Bottom of the lowest band, from local energies, in a simple cubic lattice with space group P4̄3m

A particle in the infinite continuum has H = −∇² + V, where

V = 10 C₁ − 3 C₂
C₁ = sin x sin y sin z
C₂ = cos 2x cos y + cos 2x cos z + cyclic

Lengths are in units of a/2π and energies of (2πħ/a)²/2m, for a cube of side a. Reciprocal vectors G = (h, j, l) have integer entries, and |G|² = h² + j² + l². Bound the least energy E₀, which is measured from V's mean. “+ cyclic” adds the two images, under x → y → z → x, of all the terms before it in its sum.

Bounds are rounded outwards (lower ones down, upper ones up). Percentages come from the printed numbers.

Term by term V ≥ −(10×1 + 3×6) = −28, and subdividing the cell proves V ≥ v = −18.1. To improve on E₀ ≥ −18.1, write H = (∇ + ∇S)†·(∇ + ∇S) + ε, with S real and periodic. Here ε = V + ∇²S − |∇S|² is the local energy of exp(−S). The first term is nonnegative and annihilates exp(−S), so min ε ≤ E₀ ≤ max ε (Barta).

Build S from C₁ and C₂. Each symmetrized wave C below has −∇²C = tC, so its coefficient in ∇Cᵢ·∇Cⱼ is that in CᵢCⱼ times (tᵢ + tⱼ − t)/2.

wave | t | size at most
C₁ | 3 | 1
C₂ | 5 | 6
C₃ = cos(x + y) + cos(x − y) + cyclic | 2 | 6
C₄ = cos 2x + cos 2y + cos 2z | 4 | 3
C₅ = cos 2x cos y cos z + cyclic | 6 | 3
C₆ = sin 2x sin y sin z + cyclic | 6 | 3
C₇ = cos(2x + 2y) + cos(2x − 2y) + cyclic | 8 | 6
C₈ = cos 3x cos y + cos 3x cos z + cyclic | 10 | 6
C₉ = cos 2x cos 2y cos 2z | 12 | 1
C₁₀ = cos 3x cos 2y cos z + cos 3x cos y cos 2z + cyclic | 14 | 6
C₁₁ = sin 3x sin 2y sin z + sin 3x sin y sin 2z + cyclic | 14 | 6
C₁₂ = cos 4x + cos 4y + cos 4z | 16 | 3
C₁₃ = cos 4x cos y cos z + cyclic | 18 | 3
C₁₄ = cos(3x + 3y) + cos(3x − 3y) + cyclic | 18 | 6
C₁₅ = cos 4x cos 2y + cos 4x cos 2z + cyclic | 20 | 6

C₁² = 1/8 − (1/8) C₄ + (1/16) C₇ − (1/8) C₉, so |∇C₁|² = 3/8 − (1/8) C₄ − (1/16) C₇ + (3/8) C₉
C₁C₂ = −(1/2) C₆ + (1/4) C₁₁, so ∇C₁·∇C₂ = −(1/2) C₆ − (3/4) C₁₁
C₂² = 3/2 + (3/4) C₃ + (1/2) C₄ + 2 C₅ + (1/2) C₇ + (1/2) C₈ + 3 C₉ + C₁₀ + (1/2) C₁₂ + C₁₃ + (1/4) C₁₄ + (1/4) C₁₅, so |∇C₂|² = 15/2 + 3 C₃ + (3/2) C₄ + 4 C₅ + (1/2) C₇ − 3 C₉ − 2 C₁₀ − (3/2) C₁₂ − 4 C₁₃ − C₁₄ − (5/4) C₁₅

For S = s₁C₁ + s₂C₂, ε has mean −0.375 s₁² − 7.5 s₂², and its terms include C₁ times 10 − 3 s₁ and C₂ times −3 − 5 s₂.

The coefficients 10/3 and −0.6 would make ∇²S cancel V. Tuned for a term-by-term estimate, S = 0.55 C₁ − 0.16 C₂ gives
ε = −0.3054375 + 8.35 C₁ − 2.2 C₂ − 0.0768 C₃ − 0.0005875 C₄ − 0.1024 C₅ − 0.088 C₆ + 0.00610625 C₇ − 0.0366375 C₉ + 0.0512 C₁₀ − 0.132 C₁₁ + 0.0384 C₁₂ + 0.1024 C₁₃ + 0.0256 C₁₄ + 0.032 C₁₅.
The waves add up to at most 24.525 in size, so E₀ ≥ −24.84, which is no better than v.

Tuned for the true minimum, S = 0.87 C₁ − 0.33 C₂ gives
ε = −1.1005875 + 7.39 C₁ − 1.35 C₂ − 0.3267 C₃ − 0.0687375 C₄ − 0.4356 C₅ − 0.2871 C₆ − 0.00714375 C₇ + 0.0428625 C₉ + 0.2178 C₁₀ − 0.43065 C₁₁ + 0.16335 C₁₂ + 0.4356 C₁₃ + 0.1089 C₁₄ + 0.136125 C₁₅.
At (π/2, π/2, 3π/2), ε ≈ −8.70, and subdivision proves −8.95 ≤ ε ≤ 8.5 everywhere.

Since min ε is concave in S, it can be maximized numerically, and then proved by subdivision. The listed waves join S in order of their terms' sizes in the last ε above. The shortfall is measured from the upper end of −7.421 ≤ E₀ ≤ −7.420, which Ritz's method and a Schur complement give in 729 fully symmetric functions (the ground state is positive, so it has that symmetry).

waves in S | rounded coefficients of C₁, C₂ | E₀ ≥ | relative shortfall | time
C₁ and C₂ | 0.87, −0.33 | −8.94 | 20% | 0.2 s
+ C₃, C₁₁ | 1.4, −0.26 | −8.31 | 12% | 3.4 s
+ C₅, C₁₀, C₁₃ | 1.4, −0.38 | −7.87 | 6.1% | 0.7 s
+ C₄, C₆, C₇, C₈, C₉, C₁₂, C₁₄, C₁₅ | 1.2, −0.33 | −7.69 | 3.6% | 0.9 s

Add one wave to C₁ and C₂ and optimize again, for six of the 13 others. C₃ with a rounded coefficient of −0.30 gives E₀ ≥ −8.76 (removing 12% of the shortfall), C₆ with −0.16 gives −8.66 (18%), C₁₀ with 0.026 gives −8.82 (7.9%), C₁₁ with −0.013 gives −8.61 (22%) and C₁₃ with 0.052 gives −8.38 (37%). C₅ removes little or nothing.

Second-order perturbation theory gives −10²×(1/8)/3 − 3²×(3/2)/5 ≈ −6.867, which is provably too high, by about 7.5% of |E₀|.